Three proposed lower bounds for 3 spin-polarized electrons in a 2D trap

In the 2D continuum and in oscillator units, 3 spin-polarized electrons have H = Σ (pᵢ² + rᵢ²)/2 + Σ 3/(2rᵢⱼ), with three pairs. E is the lowest energy.
Test these claims.
(a) The ground state without repulsion, at 5, has a mean rᵢⱼ² of 4. By Jensen's inequality E ≥ 5 + 4.5/√4.
(b) The oscillator shells give at least 5, and by convexity the classical potential energy is at least 6.75/4.5^(1/3), so E ≥ 5 + 6.75/4.5^(1/3).
(c) Keep 0.6 of the trap with the kinetic energy, which scales the energy without repulsion, 5, and 0.4 with the repulsion, for a classical minimum: E ≥ 5·√0.6 + 0.4^(1/3)·6.75/4.5^(1/3).

Final and intermediate bounds are rounded outwards (lower ones down, upper ones up), with their coefficients rounded in the safe direction. Gaps come from the printed bounds.

1. A determinant. Fill the unit oscillator's orbitals, labelled by right and left circular quanta: (0,0) (1,0) (0,1) for all spins parallel. The pair distribution follows from the form factors ⟨a|e^(ik·r)|b⟩, quoted without e^(−x/2), where x = k²/2. Each mode contributes the Laguerre polynomial Lₙ(y) on the diagonal, and the squared modulus (m!/n!)y^(n−m)[Lₘ^(n−m)(y)]² between m < n quanta, with y = x/2. The squared form factors between different orbitals are x/2 for (0,0)(1,0), (0,0)(0,1); x²/4 for (1,0)(0,1).
The diagonal form factors sum to 3 − x, whose square is 9 − 6x + x².
Exchange removes the sum of all squared moduli, 3 + x².
Halving the rest, Σ⟨e^(ik·rᵢⱼ)⟩ = (3 − 3x)e^(−x). By Fourier transformation, xʲe^(−x) adds to ⟨rˢ⟩ the Gaussian's value times (−s/2)(1 − s/2)…(j − 1 − s/2).
In Σ⟨1/rᵢⱼ⟩ the powers of x count as 1, 1/2 times √(π/2), which gives (3 − 3/2)·√(π/2) ≤ 1.8800.
No particle can lose a quantum, so the centre of mass is in its ground state, and the relative motion has the oscillator energy 2 + 2 = 4, half of it kinetic.

2. The upper bound. Stretching only the relative coordinates by t gives ⟨H⟩ ≤ 1 + 2/t² + 2t² + 2.82/t. At t = 1.16, E ≤ 7.609.

3. A bound that holds. 1/r is convex in r², so 1/r ≥ 3/(2d) − r²/(2d³) for any d > 0, which leaves a solvable oscillator. The sum of rᵢⱼ² is the particle number times the sum of squared distances from the centre of mass, so only the relative modes soften, to a frequency Ω. Here Ω² = 1 − 4.5/d³ and the constant is 6.75/d. Filling shells, the relative modes give at least 4Ω. At and near the optimized d:
d = 2: Ω = √(1 − 4.5/2³) ≥ 0.6614 and E ≥ 1 + 4·0.6614 + 6.75/2 ≥ 7.020
d = 2.3: Ω = √(1 − 4.5/2.3³) ≥ 0.7938 and E ≥ 1 + 4·0.7938 + 6.75/2.3 ≥ 7.109
d = 2.8: Ω = √(1 − 4.5/2.8³) ≥ 0.8916 and E ≥ 1 + 4·0.8916 + 6.75/2.8 ≥ 6.977

4. The claims.
(a) comes to 7.25, which the bounds here don't decide. The argument fails. Jensen's inequality needs the mean rᵢⱼ² of the interacting state, which is free to expand.
(b) comes to 9.088 (rounded down), and is false: the trial state lies at least 1.479 below it. Both numbers use the whole trap.
(c) comes to 6.885 (rounded down), and is sound. The trap is at least Σ rᵢⱼ²/6, and each of the 3 terms 0.4r²/6 + 3/(2r) is bounded by its own minimum.

Result: 7.109 ≤ E ≤ 7.609. Relative to the trial energy's rise above the free level, 7.609 − 5 = 2.609, the gaps are 19.2% (tangent) and 27.8% (claim (c)).